Sharing out the kinetic energy in Li₂HeH₄¹¹⁺ as a piece of the simple cubic lattice

Nuclei 1–7, of charges 1, 3, 1, 3, 1, 2, 1, are fixed at (0,0,1), (0,1,0), (0,1,1), (1,0,0), (1,0,1), (1,1,1) and (1,1,2), in units of 0.5. An electron in ℝ³, at distances r₁, …, r₇ from them, has H = −½Δ − 1/r₁ − 3/r₂ − 1/r₃ − 3/r₄ − 1/r₅ − 2/r₆ − 1/r₇ in atomic units. How well do fragments of fewer than 7 nuclei bound its ground energy E from below?

Bounds are rounded outwards (lower ones down, upper ones up). Gaps, and the percentages of them closed, come from the printed bounds.

The point group Cs makes the sites within {2,4} and {3,5} equivalent. The distances are
site | to 1 | to 2 | to 3 | to 4 | to 5 | to 6 | to 7
1 | 0 | 0.707 | 0.5 | 0.707 | 0.5 | 0.707 | 0.866
2 | 0.707 | 0 | 0.5 | 0.707 | 0.866 | 0.707 | 1.12
3 | 0.5 | 0.5 | 0 | 0.866 | 0.707 | 0.5 | 0.707
6 | 0.707 | 0.707 | 0.5 | 0.707 | 0.5 | 0 | 0.5
7 | 0.866 | 1.12 | 0.707 | 1.12 | 0.707 | 0.5 | 0

If H is an average of Hamiltonians with charges on fewer sites, E is at least the average of their ground energies, since H's ground state is a trial state for each of these fragments. If each fragment's weight is shared among its images under Cs, it's enough to match the total charges 1 on {1}, 6 on {2,4}, 2 on {3,5}, 2 on {6} and 1 on {7}. Single atoms do best with charge 12 each and the weights 1/12, 1/2, 1/6, 1/6 and 1/12, which gives E ≥ −72. For more sites, a search with linear programs picks weights, and charges in steps of 0.5. Beyond pairs it skips some sets of sites, favouring the most spread out. Pairs are certified in spheroidal coordinates, larger fragments by Birman–Schwinger.

With nearest-neighbour pairs:
−½Δ − 9/r₁ − 3/r₃ (sites 0.5 apart) ≥ −46.57, weight 1/9
−½Δ − 9/r₂ − 2.5/r₃ (sites 0.5 apart) ≥ −45.55, weight 2/3
−½Δ − 9/r₆ − 4.5/r₇ (sites 0.5 apart) ≥ −49.66, weight 2/9
The charges add up: (1/9)(9) = 1 on {1}; (2/3)(9) = 6 on {2,4}; (1/9)(3) + (2/3)(2.5) = 2 on {3,5}; (2/9)(9) = 2 on {6}; (2/9)(4.5) = 1 on {7}. So E ≥ −(1/9)(46.57) − (2/3)(45.55) − (2/9)(49.66) ≥ −46.58.

With all pairs:
−½Δ − 6/r₁ − 6/r₆ (sites 0.707 apart) ≥ −27.93, weight 1/6
−½Δ − 6/r₂ − 6/r₄ (sites 0.707 apart) ≥ −27.93, weight 1/6
−½Δ − 6/r₂ − 6/r₅ (sites 0.866 apart) ≥ −25.70, weight 1/3
−½Δ − 6/r₂ − 6/r₆ (sites 0.707 apart) ≥ −27.93, weight 1/6
−½Δ − 6/r₂ − 6/r₇ (sites 1.12 apart) ≥ −23.62, weight 1/6
The charges add up: (1/6)(6) = 1 on {1}; (1/6)(12) + (1/3)(6) + (1/6)(6) + (1/6)(6) = 6 on {2,4}; (1/3)(6) = 2 on {3,5}; (1/6)(6) + (1/6)(6) = 2 on {6}; (1/6)(6) = 1 on {7}. So E ≥ −(1/6)(27.93) − (1/6)(27.93) − (1/3)(25.70) − (1/6)(27.93) − (1/6)(23.62) ≥ −26.47.

With triples:
−½Δ − 4.5/r₁ − 4.5/r₂ − 4.5/r₄ (sites 0.707, 0.707, 0.707 apart) ≥ −25.82, weight 14/1215
−½Δ − 4/r₁ − 4/r₂ − 4/r₆ (sites 0.707, 0.707, 0.707 apart) ≥ −22.03, weight 32/135
−½Δ − 4/r₂ − 3/r₃ − 4.5/r₅ (sites 0.5, 0.866, 0.707 apart) ≥ −21.22, weight 4/15
−½Δ − 4/r₂ − 4/r₄ − 4/r₆ (sites 0.707, 0.707, 0.707 apart) ≥ −22.03, weight 7/27
−½Δ − 4.5/r₂ − 4.5/r₄ − 4.5/r₆ ≥ −25.82, weight 4/1215
−½Δ − 4/r₂ − 4/r₄ − 4.5/r₇ (sites 0.707, 1.12, 1.12 apart) ≥ −19.34, weight 2/9
The charges add up: (14/1215)(4.5) + (32/135)(4) = 1 on {1}; (14/1215)(9) + (32/135)(4) + (4/15)(4) + (7/27)(8) + (4/1215)(9) + (2/9)(8) = 6 on {2,4}; (4/15)(7.5) = 2 on {3,5}; (32/135)(4) + (7/27)(4) + (4/1215)(4.5) = 2 on {6}; (2/9)(4.5) = 1 on {7}. So E ≥ −(14/1215)(25.82) − (32/135)(22.03) − (4/15)(21.22) − (7/27)(22.03) − (4/1215)(25.82) − (2/9)(19.34) ≥ −21.28.

With quadruples:
−½Δ − 2.5/r₁ − 3/r₂ − 3/r₄ − 3.5/r₆ (sites 0.707, 0.707, 0.707, 0.707, 0.707, 0.707 apart) ≥ −20.37, weight 2/5
−½Δ − 2/r₂ − 3/r₃ − 2.5/r₄ − 2.5/r₅ (sites 0.5, 0.707, 0.866, 0.866, 0.707, 0.5 apart) ≥ −16.41, weight 3/25
−½Δ − 2.5/r₂ − 3.5/r₃ − 3/r₄ − 3/r₅ ≥ −20.84, weight 3/25
−½Δ − 3/r₂ − 3/r₃ − 3/r₄ − 3/r₅ ≥ −20.73, weight 13/175
−½Δ − 2.5/r₂ − 2.5/r₃ − 3.5/r₄ − 3.5/r₇ (sites 0.5, 0.707, 1.12, 0.866, 0.707, 1.12 apart) ≥ −18.06, weight 8/175
−½Δ − 3.5/r₂ − 3.5/r₄ − 2.5/r₆ − 3.5/r₇ (sites 0.707, 0.707, 1.12, 0.707, 1.12, 0.5 apart) ≥ −20.58, weight 6/25
The charges add up: (2/5)(2.5) = 1 on {1}; (2/5)(6) + (3/25)(4.5) + (3/25)(5.5) + (13/175)(6) + (8/175)(6) + (6/25)(7) = 6 on {2,4}; (3/25)(5.5) + (3/25)(6.5) + (13/175)(6) + (8/175)(2.5) = 2 on {3,5}; (2/5)(3.5) + (6/25)(2.5) = 2 on {6}; (8/175)(3.5) + (6/25)(3.5) = 1 on {7}. So E ≥ −(2/5)(20.37) − (3/25)(16.41) − (3/25)(20.84) − (13/175)(20.73) − (8/175)(18.06) − (6/25)(20.58) ≥ −19.93.

All 7 nuclei together, with 9 Sturmian shells each, give −19.360 ≤ E ≤ −19.315 in 1.6 s. Gaps are measured from −19.315.
fragments | site sets tried | lower | gap/(−E) | previous gap closed | added time
atoms | 5 | −72 | 273% | – | –
nearest-neighbour pairs | 4 | −46.58 | 141% | 48% | 0.7 s
all pairs | 13 | −26.47 | 37% | 74% | 0.7 s
triples | 11 | −21.28 | 10% | 73% | 12 s
quadruples | 9 | −19.93 | 3.2% | 69% | 33 s

By weight, the chosen pairs are 0.829 apart, against 0.700 over all 21 pairs. Searching again without one pair and its equivalents takes −26.47 to −27.60 for {2,6}, −27.22 for {2,5}, −26.82 for {2,7}, −26.47 for {1,6} and −26.47 for {2,4}. The pair bound lets each fragment choose its own state, with these uncertified moments:
state | ⟨−½Δ⟩ | ⟨1/r⟩ at 1 | ⟨1/r⟩ at 2,4 | ⟨1/r⟩ at 3,5 | ⟨1/r⟩ at 6 | ⟨1/r⟩ at 7
{1,6}, charges 6, 6 | 15.7 | 3.64 | – | – | 3.64 | –
{2,4}, charges 6, 6 | 15.7 | – | 3.64 | – | – | –
{2,5}, charges 6, 6 | 16.0 | – | 3.47 | 3.47 | – | –
{2,6}, charges 6, 6 | 15.7 | – | 3.64 | – | 3.64 | –
{2,7}, charges 6, 6 | 17.0 | – | 3.38 | – | – | 3.38
all 7 | 5.4 | 1.80 | 2.25 | 1.99 | 2.14 | 1.22
On average they pay 16.0 of kinetic energy for 42.5 of attraction, where the real state pays 5.4 for 24.7.